Ten s and d bosons between the U(5), O(6) and SU(3) limits: the lowest L = 6 level

In the interacting boson model of a nucleus, ten bosons occupy one s and five d states. With n_d the number of d bosons, d̃_m = (−1)^m d_(−m) and T_k = [d† × d̃] coupled to rank k,
H = 20 n_d − Q·Q, Q = d†s + s†d̃ − 0.4 (√7/2) T₂,
in units of the quadrupole strength. Bound E, the lowest energy with angular momentum L = 6.

After allowing for any numerical error, bounds are rounded outwards (lower ones down, upper ones up), and gaps come from the printed numbers. In the pair matrices, diagonal elements are rounded down, and the others away from zero.

Q = 0.6 Q′ + 0.4 Q″ mixes generators of O(6) and SU(3), so Q·Q = 0.6 Q′·Q′ + 0.4 Q″·Q″ − 0.42 T₂·T₂. In the labels σ of O(6) and τ of O(5), Q′·Q′ = σ(σ + 4) − τ(τ + 3), while Q″·Q″ = C/2 − 3L(L + 1)/8 with the SU(3) Casimir C = λ² + μ² + λμ + 3λ + 3μ, and T₂·T₂ = [4n_d(n_d + 5) − 4τ(τ + 3) + L(L + 1)]/14. So at L = 6, H = f − 0.6 σ(σ + 4) − 0.2 C, with f = 20.6 n_d + 0.12 n_d² + 0.48 τ(τ + 3) + 7.56, and E is at least the sum of the parts' minima. This L allows τ = 3, 4, 5, 6, 7, … with n_d = τ, τ + 2, …, and f is least at n_d = 3, τ = 3. With σ ≤ 10 and C ≤ 20·23 (at λ = 20, μ = 0), E ≥ 79.08 − 84 − 92 ≥ −96.92. The first two parts both conserve τ, and together are tridiagonal in n_d, since σ(σ + 4) = 10·14 − P†P with P = d̃·d̃ − s². At τ = 3 the diagonal is (20.28, 63.4, 117.08, 181.32) and the off-diagonal −0.6·(√924, √1040, √540), with no eigenvalue below 13.14. Next, τ = 4 has none below 33.87, τ = 5 none below 56.92 and τ = 6 none below 82.19, nor do the remaining τ. So E ≥ 13.14 − 92 ≥ −78.86.

H is also a sum over 45 pairs, once one-body terms are shared among 9 partners. On the pair states (s², d²) of spin 0, (sd, d²) of spin 2 and d² of spin 4, the pair Hamiltonian, rounded so that its lowest eigenvalues can only fall, is [−1.1112, −4.4722; −4.4722, 3.6], [−0.4756, 1.4967; 1.4967, 4.28] and 4, with lowest eigenvalues ≥ −3.8103, −0.9075 and 4. So E ≥ 45·(−3.8103) ≥ −171.47. Fixing ⟨L·L⟩ = 42 gives −86.20. That optimum is no state, since its unrounded moments give ⟨|d†s − s†d̃|²⟩ ≈ −57 and ⟨T₃·T₃⟩ ≈ −4.4.

Squares of one-body operators can't be negative, so they can be subtracted from H first, as can any multiple of L·L − 42, which vanishes in this sector. The best choice, rounded, is O₁†·O₁ + 0.634 (L·L − 42), with O₁ = −0.43 d†s + 0.76 s†d̃ + 0.08 (√7/2) T₂. The pair matrices become [−0.7249, −3.0107; −3.0107, 10.8011], [−1.2372, 1.4473; 1.4473, 7.7043] and −1.4629, with lowest eigenvalues ≥ −1.464, −1.4657 and −1.4629. So E ≥ 45·(−1.4657) ≥ −65.96. Unrounded, the bound is −65.89. Reoptimized, it falls to −77.18 without the squares of rank 2, while any other one kind can be left out to these digits.

The lowest L = 6 states of the three symmetry limits, and diagonalization (122 states), give upper bounds. The relaxations' moments are uncertified.
source | bound on E | ⟨n_d⟩ | ⟨n_d²⟩ | ⟨Q·Q⟩
U(5) vibrator | ≤ −21.31 | 3.00 | 9.00 | 81.32
O(6) γ-soft rotor | ≤ −27.27 | 4.91 | 26.18 | 125.46
SU(3) rotor | ≤ −5.94 | 6.68 | 46.75 | 139.63
diagonalization | ≤ −49.79 | 4.06 | 17.90 | 131.02
with squares (30 ms) | ≥ −65.89 | 3.04 | 17.60 | 126.75
pairs and L·L (20 ms) | ≥ −86.20 | 2.68 | 26.76 | 139.72
So −65.89 ≤ E ≤ −49.79, with the lower bound from the unrounded squares, which aren't printed. Relative to the quadrupole energy 131.02, the gaps are 36% for the separate Casimirs, 22% for the tridiagonal bound, 28% for pairs with ⟨L·L⟩ fixed and 12% with squares. Those last two fix only the mean of L·L, and mixing 1/10 of the true L = 20 level into the L = 0 one meets that at the energy (1/10)·180.00 + (9/10)·(−88.71) ≈ −61.84, which no positivity condition could exclude.

Two lower bounds and the upper bound, for even L up to 8:
L | tridiagonal | with squares | E ≤
0 | −132.77 | −92.14 | −88.71
2 | −119.16 | −88.61 | −80.95
4 | −101.08 | −79.84 | −67.72
6 | −78.86 | −65.89 | −49.79
8 | −52.73 | −46.85 | −27.66
E(2) − E(0) lies between 0.10 and 11.19, and the ratio [E(4) − E(0)]/[E(2) − E(0)] between 1.09 and 209.90.